Three-index conditions on a few orbitals: CSS, (10e, 9o)

The model geometry is linear, with these bond lengths in Å: C–S1 1.55; S1–S2 1.93. H is the Coulomb Hamiltonian of 10 electrons in the 9 natural orbitals of a ¹A₁ CASSCF/cc-pVDZ solution, with 14 inner orbitals (8 a₁, 3 b₁, 3 b₂) kept full. This finite model is defined by its integrals in double precision, and its lower bounds say nothing about the continuum.

Orbitals (C2v labels; main atomic weights):
1 (a₁): σ(C–S1, S1–S2); S1 3s 57%, S2 3p 20%
2 (a₁): σ(C–S1, S1–S2); S1 3p 42%, C 2s 36%
3 (a₁): nonbonding σ; C 2p 43%, C 2s 34%
4 (b₁), 5 (b₂): mixed π; S1 3p 49%, C 2p 38%
6 (b₁), 7 (b₂): π*(C–S1); C 2p 61%, S1 3p 30%
8 (a₁): σ*(C–S1, S1–S2); C 2p 34%, S2 3p 28%, S1 3s 26%, non-valence 11%
9 (a₁): σ*(C–S1, S1–S2); S1 3p 40%, S2 3p 19%, C 2p 14%

The determinant Φ with occupations |222220000⟩ lies at −832.7295 hartree. E is H's lowest singlet eigenvalue, in millihartree (mEh) from there, and −E will be called the correlation energy. On which orbitals must T1 and T2′ be imposed to mend the DQG lower bound?

Energy bounds are rounded outwards (lower ones down, upper ones up). The gaps and percentages that follow come from the printed numbers.

⟨H⟩ is linear in the one- and two-electron density matrices (the moments), so its minimum under conditions that every state obeys is a lower bound, here certified in interval arithmetic. The minimizing moments are called the optimum. With annihilators a, occupations n = a†a and their total N, ⟨B†B⟩ ≥ 0 for any linear combination B of monomials aa (D), a†a† (Q) or a†a (G). For aaa (T1) or a†aa (T2), the three-electron terms cancel in ⟨B†B + BB†⟩ ≥ 0. T2′ is ⟨B†B + CC†⟩ ≥ 0, where C is of type a†aa and B adds single annihilators to it. The moments are spin-invariant, and obey the sum rules ⟨X(N − 10)⟩ = ⟨XS_z⟩ = 0 for X = 1 or a†a.

Full CI (1,436 ¹A₁ functions) gives a state Ψ with the leading weights |222220000⟩ 0.886, |222111100⟩ 0.018, |222022000⟩ 0.014, |222200200⟩ 0.014, |221121010⟩ 0.012, |221210110⟩ 0.012 and occupations 1.993, 1.976, 1.934, 1.926, 1.926, 0.086, 0.086, 0.060, 0.012. Ψ proves E ≤ −142.802 and is numerically exact, so a lower bound's gap to that is its own slack. DQG gives E ≥ −167.0 in 0.3 s, a gap of 24.198 mEh, or 17% of the correlation energy.

Restricted to k orbitals, T1 and T2′ are matrices with one row for each operator, or k(2k² − k + 1) spin-adapted rows. The DQG optimum, with (uncertified) occupations 1.986, 1.968, 1.916, 1.909, 1.909, 0.106, 0.106, 0.078, 0.022, violates them by over 10⁻⁵ on 3 of the 36 pairs, 34 of the 84 triples and 113 of the 126 quadruples of orbitals. An eigenvalue is the least value of a condition's mean square over B with coefficients of norm 1. Each line below adds the conditions on one of the most violated sets to DQG, or on all sets of a size at once, as separate matrices.
orbitals | rows | lowest eigenvalue | E ≥ | DQG gap closed
{1,9} | 14 | −0.0016 | −166.9 | 0.4%
{4,7} | 14 | −0.00023 | −167.0 | 0%
{3,4,7} | 48 | −0.0031 | −167.0 | 0%
{3,5,6} | 48 | −0.0031 | −167.0 | 0%
{4,7,9} | 48 | −0.0025 | −167.0 | 0%
{2,3,4,7} | 116 | −0.012 | −166.6 | 1.7%
{2,3,5,6} | 116 | −0.012 | −166.6 | 1.7%
{2,3,4,5} | 116 | −0.0092 | −166.4 | 2.5%
{2,3,8,9} | 116 | −0.0057 | −165.6 | 5.8%
all pairs | 504 | – | −166.9 | 0.4%
all triples | 4032 | – | −166.6 | 1.7%

Now grow the best of those quadruples, 2 [σ(C–S1, S1–S2)], 3 [nonbonding σ] and 8, 9 [σ*(C–S1, S1–S2)], by adding each time the orbital that exposes the lowest eigenvalue. The DQG optimum violates T1 on the set. Take B₁ = a₉↑a₃↓a₃↑ and B₂ = a₉↑a₂↓a₂↑ (braces are anticommutators).
rounded mean of | Ψ | DQG
{B₁†, B₁} = n₃↑n₃↓n₉↑ + (1−n₃↑)(1−n₃↓)(1−n₉↑) = 1 − n₃↑ − n₃↓ − n₉↑ + n₃↑n₃↓ + n₃↑n₉↑ + n₃↓n₉↑ | 0.0182 | 0.0195
{B₂†, B₂} = n₂↑n₂↓n₉↑ + (1−n₂↑)(1−n₂↓)(1−n₉↑) | 0.0045 | 0.0027
{B₁†, B₂} = [n₉↑ + (1−n₉↑)]a†₃↑a†₃↓a₂↓a₂↑ = a†₃↑a†₃↓a₂↓a₂↑ | 0.0067 | 0.0100
In the last column the cross term's size exceeds the Cauchy–Schwarz limit √(0.0195×0.0027) = 0.0073. For B = B₁ − 2B₂, ⟨B†B + BB†⟩ = 0.0195 + 4×0.0027 − 4×0.0100 = −0.0097, against 0.0094 in Ψ.
The DQG optimum violates T2′ on the set. Take B₁ = a†₂↓a₉↑a₃↑ and B₂ = a†₃↓a₉↑a₂↑.
rounded mean of | Ψ | DQG
{B₁†, B₁} = (1−n₂↓)n₃↑n₉↑ + n₂↓(1−n₃↑)(1−n₉↑) = n₂↓ − n₂↓n₃↑ − n₂↓n₉↑ + n₃↑n₉↑ | 0.0290 | 0.0347
{B₂†, B₂} = n₂↑(1−n₃↓)n₉↑ + (1−n₂↑)n₃↓(1−n₉↑) | 0.0052 | 0.0020
{B₁†, B₂} = −[n₉↑ + (1−n₉↑)]a†₃↑a†₃↓a₂↓a₂↑ = −a†₃↑a†₃↓a₂↓a₂↑ | −0.0067 | −0.0100
In the last column the cross term's size exceeds the Cauchy–Schwarz limit √(0.0347×0.0020) = 0.0083. For B = B₁ + 3B₂, ⟨B†B + BB†⟩ = 0.0347 + 9×0.0020 − 6×0.0100 = −0.0073, against 0.0356 in Ψ. With 116 rows on {2,3,8,9} (0.5 s), E ≥ −165.6: 5.8% of the DQG gap is closed.

Adding orbital 1, 4, 5, 6 or 7 would expose an eigenvalue of −0.0065, −0.0026, −0.0026, −0.0022 or −0.0022, so 1 [σ(C–S1, S1–S2)] is next. The previous optimum violates T1 on the enlarged set. Take B₁ = a₈↑a₂↑a₁↑, B₂ = a₉↑a₃↑a₁↑, B₃ = a₈↑a₃↑a₂↑ and B₄ = a₉↑a₃↑a₂↑.
rounded mean of | Ψ | optimum
{B₁†, B₁} = n₁↑n₂↑n₈↑ + (1−n₁↑)(1−n₂↑)(1−n₈↑) = 1 − n₁↑ − n₂↑ − n₈↑ + n₁↑n₂↑ + n₁↑n₈↑ + n₂↑n₈↑ | 0.0235 | 0.0253
{B₂†, B₂} = n₁↑n₃↑n₉↑ + (1−n₁↑)(1−n₃↑)(1−n₉↑) | 0.0038 | 0.0043
{B₃†, B₃} = n₂↑n₃↑n₈↑ + (1−n₂↑)(1−n₃↑)(1−n₈↑) | 0.0052 | 0.0041
{B₄†, B₄} = n₂↑n₃↑n₉↑ + (1−n₂↑)(1−n₃↑)(1−n₉↑) | 0.0014 | 0.0008
{B₁†, B₂} = [n₁↑ + (1−n₁↑)]a†₂↑a†₈↑a₉↑a₃↑ = a†₂↑a†₈↑a₉↑a₃↑ | 0.0056 | 0.0075
{B₁†, B₃} = −[n₂↑n₈↑ − (1−n₂↑)(1−n₈↑)]a†₁↑a₃↑ = (1 − n₂↑ − n₈↑)a†₁↑a₃↑ | 0.0002 | −0.0021
{B₁†, B₄} = −[n₂↑ + (1−n₂↑)]a†₁↑a†₈↑a₉↑a₃↑ = −a†₁↑a†₈↑a₉↑a₃↑ | −0.0017 | −0.0027
{B₂†, B₃} = [n₃↑ + (1−n₃↑)]a†₁↑a†₉↑a₈↑a₂↑ = a†₁↑a†₉↑a₈↑a₂↑ | 0.0015 | 0.0022
{B₂†, B₄} = [n₃↑n₉↑ − (1−n₃↑)(1−n₉↑)]a†₁↑a₂↑ = −(1 − n₃↑ − n₉↑)a†₁↑a₂↑ | −0.0004 | 0.0002
{B₃†, B₄} = [n₂↑n₃↑ − (1−n₂↑)(1−n₃↑)]a†₈↑a₉↑ = −(1 − n₂↑ − n₃↑)a†₈↑a₉↑ | 0.0004 | −0.0007
For B = B₁ − 2B₂ + B₃ + 2B₄, the last column gives ⟨B†B + BB†⟩ = 0.0253 + 4×0.0043 + 0.0041 + 4×0.0008 − 4×0.0075 − 2×0.0021 − 4×0.0027 − 4×0.0022 − 8×0.0002 − 4×0.0007 = −0.0084, against 0.0195 in Ψ.
The previous optimum violates T2′ on the enlarged set. Take B₁ = n₁↑a₉↑, B₂ = n₁↓a₉↑ and B₃ = a†₁↓a₉↓a₁↑.
rounded mean of | Ψ | optimum
{B₁†, B₁} = n₁↑n₉↑ + n₁↑(1−n₉↑) = n₁↑ | 0.99651 | 0.99306
{B₂†, B₂} = n₁↓n₉↑ + n₁↓(1−n₉↑) | 0.99651 | 0.99306
{B₃†, B₃} = n₁↑(1−n₁↓)n₉↓ + (1−n₁↑)n₁↓(1−n₉↓) | 0.00209 | 0.00115
{B₁†, B₂} = n₁↑n₁↓n₉↑ + n₁↑n₁↓(1−n₉↑) = n₁↑n₁↓ | 0.99421 | 0.99054
{B₁†, B₃} = −a†₁↓a₉↓a₁↑a†₁↑a†₉↑a₁↑ = a†₁↓a†₉↑a₉↓a₁↑ | 0.00020 | 0.00137
{B₂†, B₃} = −a†₁↓a†₉↑a₁↓a†₁↓a₉↓a₁↑ = −a†₁↓a†₉↑a₉↓a₁↑ | −0.00020 | −0.00137
For B = B₁ − B₂ − 2B₃, the last column gives ⟨B†B + BB†⟩ = 0.99306 + 0.99306 + 4×0.00115 − 2×0.99054 − 4×0.00137 − 4×0.00137 = −0.00132, against 0.01136 in Ψ. With 230 rows on {1,2,3,8,9} (0.8 s), E ≥ −162.9: 17% of the DQG gap is closed.

Adding orbital 4, 5, 6 or 7 would expose an eigenvalue of −0.0034, −0.0034, −0.0034 or −0.0034, so 4 [mixed π] is next. With 402 rows on {1,2,3,4,8,9} (1.1 s), E ≥ −162.50: 19% of the DQG gap is closed.

Adding orbital 5, 6 or 7 would expose an eigenvalue of −0.011, −0.016 or −0.012, so 6 [π*(C–S1)] is next. The previous optimum violates T1 on the enlarged set. Take B₁ = a₄↑a₃↑a₂↓, B₂ = a₄↑a₃↓a₃↑ and B₃ = a₆↓a₆↑a₄↑.
rounded mean of | Ψ | optimum
{B₁†, B₁} = n₂↓n₃↑n₄↑ + (1−n₂↓)(1−n₃↑)(1−n₄↑) = 1 − n₂↓ − n₃↑ − n₄↑ + n₂↓n₃↑ + n₂↓n₄↑ + n₃↑n₄↑ | 0.9271 | 0.9197
{B₂†, B₂} = n₃↑n₃↓n₄↑ + (1−n₃↑)(1−n₃↓)(1−n₄↑) | 0.9227 | 0.9168
{B₃†, B₃} = n₄↑n₆↑n₆↓ + (1−n₄↑)(1−n₆↑)(1−n₆↓) | 0.0078 | 0.0057
{B₁†, B₂} = −[n₃↑n₄↑ − (1−n₃↑)(1−n₄↑)]a†₂↓a₃↓ = (1 − n₃↑ − n₄↑)a†₂↓a₃↓ | 0.0013 | 0.0058
{B₁†, B₃} = [n₄↑ + (1−n₄↑)]a†₂↓a†₃↑a₆↓a₆↑ = a†₂↓a†₃↑a₆↓a₆↑ | −0.0318 | −0.0437
{B₂†, B₃} = [n₄↑ + (1−n₄↑)]a†₃↑a†₃↓a₆↓a₆↑ = a†₃↑a†₃↓a₆↓a₆↑ | −0.0564 | −0.0716
For B = B₁ + B₂ + 14B₃, the last column gives ⟨B†B + BB†⟩ = 0.9197 + 0.9168 + 196×0.0057 + 2×0.0058 − 28×0.0437 − 28×0.0716 = −0.2631, against 0.9116 in Ψ.
The previous optimum violates T2′ on the enlarged set. Take B₁ = a†₄↓a₉↑a₈↑, B₂ = a†₆↓a₉↑a₃↑ and B₃ = a†₆↓a₉↑a₂↑.
rounded mean of | Ψ | optimum
{B₁†, B₁} = (1−n₄↓)n₈↑n₉↑ + n₄↓(1−n₈↑)(1−n₉↑) = n₄↓ − n₄↓n₈↑ − n₄↓n₉↑ + n₈↑n₉↑ | 0.9364 | 0.9252
{B₂†, B₂} = n₃↑(1−n₆↓)n₉↑ + (1−n₃↑)n₆↓(1−n₉↑) | 0.0137 | 0.0193
{B₃†, B₃} = n₂↑(1−n₆↓)n₉↑ + (1−n₂↑)n₆↓(1−n₉↑) | 0.0041 | 0.0044
{B₁†, B₂} = [n₉↑ + (1−n₉↑)]a†₆↓a†₈↑a₄↓a₃↑ = a†₆↓a†₈↑a₄↓a₃↑ | 0.0670 | 0.0822
{B₁†, B₃} = [n₉↑ + (1−n₉↑)]a†₆↓a†₈↑a₄↓a₂↑ = a†₆↓a†₈↑a₄↓a₂↑ | 0.0133 | 0.0118
{B₂†, B₃} = [(1−n₆↓)n₉↑ − n₆↓(1−n₉↑)]a†₃↑a₂↑ = −(n₆↓ − n₉↑)a†₃↑a₂↑ | −0.0024 | −0.0072
For B = B₁ − 7B₂ − 11B₃, the last column gives ⟨B†B + BB†⟩ = 0.9252 + 49×0.0193 + 121×0.0044 − 14×0.0822 − 22×0.0118 − 154×0.0072 = −0.1159, against 0.5036 in Ψ. With 644 rows on {1,2,3,4,6,8,9} (2.4 s), E ≥ −157.20: 40% of the DQG gap is closed.

Adding orbital 5 or 7 would expose an eigenvalue of −0.011 or −0.0098, so 5 [mixed π] is next. With 968 rows on {1,2,3,4,5,6,8,9} (3.1 s), E ≥ −154.62: 51% of the DQG gap is closed.

Orbital 7 [π*(C–S1)] comes last. With 1,386 rows on {1,2,3,4,5,6,7,8,9} (5.1 s), E ≥ −144.172: 94% of the DQG gap is closed, and 1.370 mEh (0.96% of the correlation energy) is left.

So 8 of the 9 orbitals, with 70% of the rows, bring 54% of what all 9 gain.